Ground-state phase diagram of the hard-core lattice gas on the stretched triangular lattice

The infinite stretched triangular lattice consists of the integer points (x, y) with x + y even, with metric R² = x² + 5y². Each site has an occupation n = 0 or 1, and H = Σ V nᵢnⱼ − Σ μ nᵢ, counting each pair once, with couplings labelled by symmetry class. No two particles may form a pair of class 1 or 2.

class | R² | example | pairs per site
1 | 4 | (0,0) to (2,0) | 1
2 | 6 | (0,0) to (1,1) | 2
3 | 14 | (0,0) to (3,1) | 2
4 | 16 | (0,0) to (4,0) | 1
5 | 20 | (0,0) to (0,2) | 1

Bound the ground-state energy per site, E₀, for all real V₃, V₄, V₅ and μ.

With spatial averages θ = ⟨n⟩ and P = ⟨nᵢnⱼ⟩, the energy per site is E = −μθ + 2V₃P₃ + V₄P₄ + V₅P₅. An inequality that holds in every state of a small cluster can be averaged over all the cluster's symmetry images. That makes it a linear constraint on these moments in any configuration, periodic or not. Below, a, b, c, … are the values on a cluster's sites, in order, and brackets give the classes of their pairs.

On the pair a (0,0), b (0,2) [in class 5], L₁ = ⟨b(1−a)⟩ = θ − P₅ ≥ 0.
On the triangle a (0,0), b (4,0), c (1,1) [ac excluded; bc in class 3; ab in 4], the integer N = a−b+c has ⟨N⟩ = θ and ⟨N²⟩ = 3θ − 2P₃ − 2P₄, so N(N−1) ≥ 0 gives L₂ = θ − P₃ − P₄ ≥ 0.
On a (1,−1), b (0,0), c (4,0), d (1,1) [ab, bd excluded; ac, cd in 3; bc in 4; ad in 5], N = a+b−c+d has ⟨N⟩ = 2θ and ⟨N²⟩ = 4θ − 4P₃ − 2P₄ + 2P₅, so N(N−1) ≥ 0 gives L₃ = θ − 2P₃ − P₄ + P₅ ≥ 0.
On a (−2,0), b (0,0), c (2,0), d (−1,1), e (1,1) [ab, ad, bc, bd, be, ce, de excluded; ae, cd in 3; ac in 4], N = a+b+c+d+e has ⟨N⟩ = 5θ and ⟨N²⟩ = 5θ + 4P₃ + 2P₄, so (N−1)(N−2) ≥ 0 gives L₄ = 1 − 5θ + 2P₃ + P₄ ≥ 0.
On a (−2,0), b (0,0), c (2,0), d (−1,1), e (1,1), f (3,1), g (0,2), k (2,2), add these lines, whose means follow the arrows:
  −(b + c + d + e + f + k) → −6θ
  bf + cd + dk + fg → 4P₃
  ac + df → 2P₄
  ck → P₅
  bk − ag → 0, in a further class 6, with R² = 24
Over 28 allowed states the least sum is −1, so L₅ = 1 − 6θ + 4P₃ + 2P₄ + P₅ ≥ 0.

These, with the obvious P₃ ≥ 0, P₄ ≥ 0 and P₅ ≥ 0, enclose a polytope with 7 vertices. As E is linear, its least value at a vertex bounds E₀ from below.

vertex | k with Lₖ = 0 | θ | P₃ | P₄ | P₅ | E
I | 1, 2, 3 | 0 | 0 | 0 | 0 | 0
II | 1, 2, 3, 4 | 1/3 | 1/3 | 0 | 1/3 | (2V₃ + V₅ − μ)/3
III | 3, 4, 5 | 1/4 | 1/8 | 0 | 0 | (V₃ − μ)/4
IV | 1, 2, 4 | 1/4 | 0 | 1/4 | 1/4 | (V₄ + V₅ − μ)/4
V | 2, 3, 4, 5 | 1/4 | 0 | 1/4 | 0 | (V₄ − μ)/4
VI | 1, 4, 5 | 1/5 | 0 | 0 | 1/5 | (V₅ − μ)/5
VII | 5 | 1/6 | 0 | 0 | 0 | −μ/6

Periodic structures realize these:
I: the empty lattice.
II: particles only where x ≡ 0 mod 3 (3-site cell).
III: particles only where 3x − y ≡ 0 mod 8 (4-site cell).
IV: particles only where x ≡ 0 mod 4 (4-site cell).
V: particles only at (0,0), with periods (4,0), (2,2) (4-site cell).
VI: particles only where x ≡ 0 mod 5 (5-site cell).
VII: particles only where 5x − y ≡ 0 mod 12 (6-site cell).

As all 7 are realized, the bound is always exact. A realized vertex is a ground state wherever no adjacent vertex (in brackets) is lower, for example:
V: μ ≥ V₄ (I), 8V₃ + 4V₅ ≥ 3V₄ + μ (II), V₃ ≥ V₄ (III), V₅ ≥ 0 (IV), 4V₅ + μ ≥ 5V₄ (VI), μ ≥ 3V₄ (VII).
VI: μ ≥ V₅ (I), 5V₃ + V₅ ≥ μ (II), 5V₃ ≥ 4V₅ + μ (III), 5V₄ + V₅ ≥ μ (IV), 5V₄ ≥ 4V₅ + μ (V), μ ≥ 6V₅ (VII).
VII: μ ≥ 0 (I), 3V₃ ≥ μ (III), 3V₄ ≥ μ (V), 6V₅ ≥ μ (VI).

The last table starts from the box in which each moment has its own range, and admits the Lₖ by cluster size. It counts the region's vertices and those that a structure realizes. The searches whose results were kept took 0.09 s, with candidate clusters and inequalities already listed.

inequalities | vertices | realized | relative volume
none | 16 | 1 | 2560
up to 2 sites | 12 | 1 | 1280
up to 3 sites | 7 | 1 | 320
up to 4 sites | 7 | 1 | 267
up to 5 sites | 7 | 6 | 1.02
up to 8 sites | 7 | 7 | 1.00